Free energy of a spin-1/2 Heisenberg cluster of seven sites

Quantum spins a, b, c, d, e, f, g of size 1/2 have H = ΣJ S·S′ = a·c + a·f + b·c + b·f + c·d + c·e + e·f + f·g − (c·f + d·g). With ħ and Boltzmann's constant 1, bound F = −T ln Z at T = 1.

Bounds are rounded outwards (lower ones down, upper ones up), and the gaps between them come from the printed numbers.

There are 2⁷ = 128 states. With X = S(S + 1) = 3/4, the means mₙ of Hⁿ over them are m₁ = 0, m₂ = ΣJ²XX′/3 = (8×(3/4)² + 2×(3/4)²)/3 = 15/8 and, with three triangles, acf, bcf and cef, m₃ = (2/3)ΣΠ(JX) − ΣJ³XX′/6 = (2/3)(−3×27/64) − (27/8)/6 = −45/32. Exact integer traces give the next ones as 75/8, −2205/128, 18843/256, −100485/512.

Adding angular momenta, c·(a + b + d + e) ≥ −3/2, f·(a + b + e + g) ≥ −3/2, −c·f ≥ −1/4 and −d·g ≥ −1/4, so H ≥ −7/2. Likewise c·(a + b + d + e) ≤ 1, f·(a + b + e + g) ≤ 1, −c·f ≤ 3/4 and −d·g ≤ 3/4, so H ≤ 7/2.

Z/128 is the mean over the spectrum of φ(x) = exp(−x), whose derivatives alternate in sign. A Gauss, Radau or Lobatto rule replaces the spectrum by a few weighted nodes with the same first K moments. It fixes none, one or both of those two ends as nodes, and the others are the roots of an orthogonal polynomial. By Hermite's remainder it overestimates Z if it has a node at −7/2, and otherwise underestimates it.
K = 2: Radau gives (15/113) φ(−7/2) + (98/113) φ(15/28) ≈ 4.3959 + 0.5076, so F ≥ −6.442.
   Radau gives (98/113) φ(−15/28) + (15/113) φ(7/2) ≈ 1.482 + 0.004, so F ≤ −5.248.
K = 3: Lobatto gives (780/8449) φ(−7/2) + 0.8482 φ(45/332) + (465/7819) φ(7/2) ≈ 3.0572 + 0.7407 + 0.0018, so F ≥ −6.187.
   Gauss, from the roots of 8x² + 6x − 15, gives 0.3679 φ((−3 − √129)/8) + 0.6321 φ((−3 + √129)/8) ≈ 2.214 + 0.222, so F ≤ −5.742.
K = 4: Radau, from the roots of 992x² − 404x − 1245, gives (205/4107) φ(−7/2) + 0.4833 φ(−0.9350) + 0.4668 φ(1.342) ≈ 1.653 + 1.231 + 0.122, so F ≥ −5.953.
   Radau, from the roots of 1664x² + 2396x − 2505, gives 0.269978 φ(−2.14253) + 0.7066 φ(0.7026) + (41/1751) φ(7/2) ≈ 2.3005 + 0.3500 + 0.0007, so F ≤ −5.827.
K = 5: Lobatto, from the roots of 9493x² + 1305x − 12615, gives 0.04187 φ(−7/2) + 0.3971 φ(−1.224) + 0.5515 φ(1.086) + 0.009559 φ(7/2) ≈ 1.387 + 1.350 + 0.186 + 0.0003, so F ≥ −5.925.
   Gauss, from the roots of 1312x³ + 2064x² − 5012x − 2025, gives 0.127718 φ(−2.75606) + 0.52206 φ(−0.36240) + 0.35022 φ(1.5453) ≈ 2.00999 + 0.75008 + 0.07468, so F ≤ −5.893.
K = 6: Radau, from the roots of x³ − 0.1885x² − 3.103x + 0.6675, gives 0.032450 φ(−7/2) + 0.23126 φ(−1.773) + 0.4979 φ(0.2155) + 0.23843 φ(1.746) ≈ 1.075 + 1.362 + 0.401 + 0.042, so F ≥ −5.910.
   Radau, from the roots of x³ + 2.3100x² − 2.7592x − 2.6526, gives 0.09689 φ(−2.941) + 0.4567 φ(−0.6850) + 0.4418 φ(1.316) + 0.004626 φ(7/2) ≈ 1.835 + 0.906 + 0.118 + 0.0001, so F ≤ −5.902.

Twenty traces took <0.01 s. Gaps are relative to −T ln 128 − F, which is 1.06 at the last row's midpoint.
K | F ≥ | F ≤ | gap
6 | −5.9098 | −5.9028 | 0.66%
7 | −5.9086 | −5.9074 | 0.11%
8 | −5.90789 | −5.90770 | 0.018%
9 | −5.907834 | −5.907807 | 0.0025%
10 | −5.9078183 | −5.9078146 | 0.00035%
11 | −5.90781727 | −5.90781682 | 4.2×10⁻⁵%
For the lower bound at K = 6, the bond-by-bond floor −13/2 gives −5.9319, and the floor −3.43 from a certified diagonalization gives −5.9093.

The susceptibility has χT = tr M²e^(−H/T)/Z, with M = ΣSᶻ. The same rules bound that trace, on the spectrum weighted by M², and it is divided by the opposite bound on Z. The mean of M² over all states is ΣX/3 = 7/4, that of M²H is (2/9)ΣJXX′ = 3/4, and higher powers of H give 95/32, 69/128, 793/64, −5751/512. With K = 12:
T | F ≥ | F ≤ | χT ≥ | χT ≤
4 | −19.657 | −19.656 | 1.556 | 1.557
2 | −10.221 | −10.220 | 1.369 | 1.370
1 | −5.908 | −5.907 | 1.111 | 1.112
1/2 | −4.291 | −4.290 | 1.059 | 1.060
1/4 | −3.790 | −3.787 | 1.18 | 1.21